Entropy of the five-colouring problem on a three-dimensional net with coordination 2, 5 and 7

The infinite net has sites A, B and C in each cell (x,y,z). The bonds are A–A(0,0,1), A–B, A–C, A–C(0,−1,0), B–C(−1,0,0), C–C(0,1,0), C–C(0,0,1) and their translates, where a bare letter means cell 0. Each site has one of the colours a, b, c, d, e, and δᵢⱼ is 1 for equal colours and 0 otherwise. The Boltzmann weight has a factor (1 − δᵢⱼ) for each bond. Z sums these weights on a box of N sites with free boundaries. Bound p = lim (ln Z)/N, the entropy per site.

Bounds are rounded outwards (lower ones down, upper ones up), and the gaps between them come from the printed numbers.

Label sublattices by x − y + z mod 3, and give the states a, b, c, d, e independent probabilities (0, 0, 1/2, 1/2, 0) on A₀ and C₂; (1/2, 0, 0, 0, 1/2) on A₁ and C₀; (0, 1, 0, 0, 0) on A₂ and C₁; (1/3, 1/3, 0, 0, 1/3) on B₀; (0, 1/3, 1/3, 1/3, 0) on B₁; (1/4, 0, 1/4, 1/4, 1/4) on B₂, which breaks no exclusion. No state has an entropy above p, so p ≥ 0.7062.

Order the sites by z, then y, then x, then letter, and write the weight as a product of one factor W per site, which depends on that site and on a few earlier ones, its shield. Summing over the last site turns its W into a number R(shield), and so on backwards, so each site multiplies Z by between min R and max R. Moving a positive factor from some sites in one W to their translates in another leaves p unchanged, and can make R more even. Each site is numbered 0, and its shield 1, 2, … is the first k of its list, but always includes those before the semicolon, with which it interacts.
A: C(0,−1,0), A(0,0,−1); C(0,0,−1), C(−1,0,0), C(0,1,−1), A(0,1,−1), C(0,−2,0), A(0,−1,0), C(0,2,−1), A(0,2,−1)
B: A, C(−1,0,0);
C: A, C(0,−1,0), C(0,0,−1); C(0,1,−1), A(0,1,−1), C(0,2,−1), A(0,2,−1), C(1,−1,0), A(1,0,−1), C(0,3,−1)
Shield states are listed up to permuting the colours. States that break an exclusion within the shield cannot occur, and are left out.

With nothing moved, only the sites that interact with site 0 matter.
A: W = (1 − δ₀₁)(1 − δ₀₂), so R(aa) = 4, R(ab) = 3.
B: W = (1 − δ₀₁)(1 − δ₀₂), so R(aa) = 4, R(ab) = 3.
C: With the exclusion already obeyed on 1–2, W = (1 − δ₀₁)(1 − δ₀₂)(1 − δ₀₃), so R(aba) = R(abb) = 3, R(abc) = 2.
Hence 3 × 3 × 2 ≤ e^(3p) ≤ 4 × 4 × 3, and 0.963 ≤ p ≤ 1.291.

At k = 3, move factors from 1,3 of C to 0,3 of A and 2,3 of C to 1,3 of A.
A: With the exclusion already obeyed on 2–3, W = (1 − δ₀₁)(1 − δ₀₂) · (3/2)^(δ₀₃ + δ₁₃), so R(aab) = R(aba) = 3/2 + 3 = 9/2, R(abc) = 3/2 + 2 = 7/2.
B: W = (1 − δ₀₁)(1 − δ₀₂), so R(aa) = 4, R(ab) = 3.
C: With the exclusion already obeyed on 1–2, W = (1 − δ₀₁)(1 − δ₀₂)(1 − δ₀₃) · (2/3)^(δ₁₃ + δ₂₃), and R = 3×2/3 = 2 always.
Hence 7/2 × 3 × 2 ≤ e^(3p) ≤ 9/2 × 4 × 2, and 1.014 ≤ p ≤ 1.195.

At k = 4, move factors from 1,3 of A to 0,4 of C; 1,2 of B to 0,4 of A; 1,3 of C to 0,3 of A and 2,3 of C to 0,4 of C.
A: With the exclusion already obeyed on 2–3, W = (1 − δ₀₁)(1 − δ₀₂) · (3/2)^(δ₀₃ + δ₁₃) · (4/3)^δ₀₄, so R(aaba) = R(abaa) = R(abab) = 3/2 + 3 = 9/2, R(aabb) = R(abac) = 2 + 3 = 5, R(aabc) = 3/2 + 4/3 + 2 = 29/6, R(abca) = R(abcb) = 3/2 + 2 = 7/2, R(abcc) = 2 + 2 = 4, R(abcd) = 3/2 + 4/3 + 1 = 23/6.
B: W = (1 − δ₀₁)(1 − δ₀₂) · (3/4)^δ₁₂, and R = 4×3/4 = 3 always.
C: With the exclusion already obeyed on 1–2 and 3–4, W = (1 − δ₀₁)(1 − δ₀₂)(1 − δ₀₃) · (2/3)^(δ₁₃ + δ₂₃), and R = 3×2/3 = 2 always.
Hence 7/2 × 3 × 2 ≤ e^(3p) ≤ 5 × 3 × 2, and 1.014 ≤ p ≤ 1.134.

Next, arbitrary moved factors are optimized for each side separately, the lower one by a local search. The upper bound is then the Markov entropy decomposition, which replaces the entropy per site by that of a site given its shield. Gaps are relative to Δ ≈ 1.08, the midpoint of the best bounds.
k | shield states | p ≥ | p ≤ | gap/Δ | time
2 | 7 | 0.963 | 1.291 | 30% | 0.07 s
3 | 8 | 1.014 | 1.195 | 17% | 0.08 s
4 | 19 | 1.014 | 1.134 | 11% | 0.09 s
5 | 42 | 1.027 | 1.117 | 8.3% | 0.1 s
6 | 107 | 1.044 | 1.110 | 6.1% | 0.1 s
7 | 346 | 1.049 | 1.106 | 5.3% | 0.2 s
8 | 1,238 | 1.049 | 1.106 | 5.3% | 0.3 s
9 | 5,492 | 1.056 | 1.106 | 4.6% | 2 s
10 | 19,346 | 1.058 | 1.104 | 4.3% | 8 s

Adding C(0,0,−1) for A at k = 3 divides the gap by 1.8, while adding A(0,−1,0) for A and C(1,−1,0) for C at k = 8 doesn't change it to the digits shown. The Bethe approximation, 1.0888, is not excluded by the bounds. At k = 7, the upper bound is 1.291 with nothing moved, no better with one-site factors, 1.109 with pairs, 1.108 with triples and 1.106 with four-site factors, as with all factors.